Rydberg blockade on a 17-site patch of the maple-leaf lattice, at detuning Δ = 2

17 atoms sit on a triangular grid of spacing 1 (dots are empty):
 .   1   2   3   .
   4   5   6   .   .
 .   .   7   8   9
  10  11  12  13  14
15  16  17   .   .
A radius of 1.3 blockades 31 pairs. No such pair may be doubly excited. In units of half the Rabi frequency, H = −Σ σˣᵢ − Δk on the allowed configurations, where k counts excited atoms and Δ = 2. Bound the lowest energy E₀.

Bounds, including those on Hψ/ψ, ⟨k⟩ and the cliques' levels, are rounded outwards (lower ones down, upper ones up). Widths come from the printed bounds.

Keeping the blockade only inside the cliques {1,4,5}, {2,3,6}, {7,8,12}, {9,13,14}, {10,15,16}, {11,17} enlarges the space, which can only lower the energy. Each clique is then a superatom whose drive grows as √size, with lowest level −(2 + √(4 + 4×3))/2 = −3 and −(2 + √(4 + 4×2))/2 > −2.733, so E₀ ≥ −5×3 − 2.733 = −17.733.

Off-diagonal elements are ≤ 0, so E₀ ≥ min Hψ/ψ for any ψ > 0 (Barta). The N(k) configurations with k excitations leave at most F(k) atoms free to be excited. Take ψ = 1.05ᵏ. Then Hψ/ψ (last column) is lowest for an excited set that leaves the most free:
k | N | such a set | its free atoms | F | −k/1.05 − 2k − 1.05F ≥
0 | 1 | {} | {1…17} | 17 | −17.85
1 | 17 | {3} | {1,4,5,7…17} | 14 | −17.66
2 | 105 | {1,3} | {7…17} | 11 | −17.46
3 | 294 | {1,3,14} | {7,8,10,11,12,15,16,17} | 8 | −17.26
4 | 378 | {1,3,7,17} | {9,10,13,14,15} | 5 | −17.06
5 | 203 | {1,3,7,10,17} | {9,13,14} | 3 | −17.92
6 | 30 | {1,3,7,9,10,17} | {} | 0 | −17.72
So this ψ gives E₀ ≥ −17.92. From above, ψ = 1.4ᵏ weights the rows by N×1.96ᵏ ≈ 1, 33.3, 403, 2214, 5578, 5872, 1701. The unrounded weights give ⟨k⟩ ≥ 4.389, so E₀ ≤ −(2 + 2/1.4)⟨k⟩ ≤ −15.04.

Now let ψ be any function of k. Barta gives E₀ ≥ −17.54 if every ratio r(k) = ψ(k+1)/ψ(k) has F(k)r(k) ≤ 17.54 − 2k − k/r(k−1). Rounding each down:
  r(0) = 17.54/17 → 1.031
  r(1) = (17.54 − 2 − 1/1.031)/14 → 1.04
  r(2) = (17.54 − 4 − 2/1.04)/11 → 1.056
  r(3) = (17.54 − 6 − 3/1.056)/8 → 1.087
  r(4) = (17.54 − 8 − 4/1.087)/5 → 1.172
  r(5) = (17.54 − 10 − 5/1.172)/3 → 1.091
and finally 17.54 − 12 − 6/1.091 ≈ 0.040 ≥ 0. This is a tridiagonal eigenproblem with squared off-diagonals (k+1)F(k) = 17, 28, 33, 32, 25, 18. Rayleigh's upper bound replaces F(k) by its mean (k+1)N(k+1)/N(k), giving 17, 2²×105/17 ≈ 24.7, 3²×294/105 ≈ 25.2, 4²×378/294 ≈ 20.6, 5²×203/378 ≈ 13.4, 6²×30/203 ≈ 5.32.

Barta's and Rayleigh's bounds, each optimized separately, with parameters counted after symmetry and widths relative to the 4.0415 that driving provably gains below −12:
  ψ(k), from the two tridiagonal eigenvalues (6 parameters): [−17.5305, −15.1364], 59%
  a factor per excited atom (17 parameters): [−17.3096, −15.9661], 33%
  × a function of k (22 parameters): [−17.0364, −15.9686], 26%
  × a factor per free atom (35 parameters, 0.6 s): [−16.3366, −16.0312], 7.6%
  × pair factors at distance 2 in the blockade graph (63 parameters, 1 s): [−16.2332, −16.0332], 4.9%
  eigenvector (all 1028 configurations): [−16.0416, −16.0415]

Elsewhere ψ(k) gives [−3.66, −3.45] at Δ = −4, [−9.87, −8.46] at Δ = 0 and [−120.89, −120.26] at Δ = 20. For large Δ the ends approach −6Δ − 18/Δ and −6Δ − 5.32/Δ.